Kerr modes with pair creation on a single bond

The a are boson annihilation operators, with no limit on the numbers n = a†a. Enclose the lowest eigenvalue E₀ of
  (a) H = −4a₁†a₁ − 4a₂†a₂ + a₁†²a₁² + a₂†²a₂² − (3a₁ + 3a₂ + 4a₁a₂ + h.c.)
  (b) H = −4a₁†a₁ − 4a₂†a₂ + a₁†²a₁² + a₂†²a₂² − (2a₁ + 2a₂ + 3a₁a₂ + h.c.)
  (c) H = a₁†²a₁² + a₂†²a₂² − (8a₁ + 8a₂ + 6a₁a₂ + h.c.)
  (d) H = a₁†²a₁² + a₂†²a₂² − (12a₁ + 12a₂ + 3a₁a₂ + h.c.)

(a) With |A|² = A†A, put each term that changes the n's into a square:
  4|a₁ − a₂†|² = 4 + 4a₁†a₁ + 4a₂†a₂ − (4a₁a₂ + h.c.)
  (3/2)|−2 + a₁|² = 6 + (3/2)a₁†a₁ − (3a₁ + h.c.)
  (3/2)|−2 + a₂|² = 6 + (3/2)a₂†a₂ − (3a₂ + h.c.)
Since a†²a² = n(n − 1), what is left is −16 and a function of each whole number n:
  n₁(n₁ − 1) − (19/2)n₁ ≥ −55/2, at n₁ = 5
  n₂(n₂ − 1) − (19/2)n₂ ≥ −55/2, at n₂ = 5
The squares are nonnegative, so adding all this gives E₀ ≥ −71.

For an upper bound, take coherent states with α = (2.2, 2.2), which replace each a and a† by its α. Then ⟨H⟩ = −4·4.84 − 4·4.84 + 23.4256 + 23.4256 − 6·2.2 − 6·2.2 − 8·4.84 = −56.9888.

Hence −71 ≤ E₀ ≤ −56.9888, a gap of 25% of the trial energy's depth below the vacuum (at 0). Numerically (uncertified) E₀ ≈ −61.9387, so the lower bound has 65% of the slack.

(b) Take
  3|a₁ − a₂†|² = 3 + 3a₁†a₁ + 3a₂†a₂ − (3a₁a₂ + h.c.)
  |−2 + a₁|² = 4 + a₁†a₁ − (2a₁ + h.c.)
  |−2 + a₂|² = 4 + a₂†a₂ − (2a₂ + h.c.)
What is left is −11 and
  n₁(n₁ − 1) − 8n₁ ≥ −20, at n₁ = 4
  n₂(n₂ − 1) − 8n₂ ≥ −20, at n₂ = 4
So E₀ ≥ −51.

For an upper bound, take coherent states with α = (2, 2). Then ⟨H⟩ = −4·4 − 4·4 + 16 + 16 − 4·2 − 4·2 − 6·4 = −40.

Hence −51 ≤ E₀ ≤ −40, a gap of 28% of the trial energy's depth below the vacuum (at 0). Numerically E₀ ≈ −44.3007, so the lower bound has 61% of the slack.

(c) Take
  6|a₁ − a₂†|² = 6 + 6a₁†a₁ + 6a₂†a₂ − (6a₁a₂ + h.c.)
  4|−2 + a₁|² = 16 + 4a₁†a₁ − (8a₁ + h.c.)
  4|−2 + a₂|² = 16 + 4a₂†a₂ − (8a₂ + h.c.)
What is left is −38 and
  n₁(n₁ − 1) − 10n₁ ≥ −30, at n₁ = 5
  n₂(n₂ − 1) − 10n₂ ≥ −30, at n₂ = 5
So E₀ ≥ −98.

For an upper bound, take coherent states with α = (2.2, 2.2). Then ⟨H⟩ = 23.4256 + 23.4256 − 16·2.2 − 16·2.2 − 12·4.84 = −81.6288.

Hence −98 ≤ E₀ ≤ −81.6288, a gap of 20% of the trial energy's depth below the vacuum (at 0). Numerically E₀ ≈ −85.8686, so the lower bound has 74% of the slack.

(d) Take
  3|a₁ − a₂†|² = 3 + 3a₁†a₁ + 3a₂†a₂ − (3a₁a₂ + h.c.)
  6|−2 + a₁|² = 24 + 6a₁†a₁ − (12a₁ + h.c.)
  6|−2 + a₂|² = 24 + 6a₂†a₂ − (12a₂ + h.c.)
What is left is −51 and
  n₁(n₁ − 1) − 9n₁ ≥ −25, at n₁ = 5
  n₂(n₂ − 1) − 9n₂ ≥ −25, at n₂ = 5
So E₀ ≥ −101.

For an upper bound, take coherent states with α = (2, 2). Then ⟨H⟩ = 16 + 16 − 24·2 − 24·2 − 6·4 = −88.

Hence −101 ≤ E₀ ≤ −88, a gap of 15% of the trial energy's depth below the vacuum (at 0). Numerically E₀ ≈ −91.1772, so the lower bound has 76% of the slack.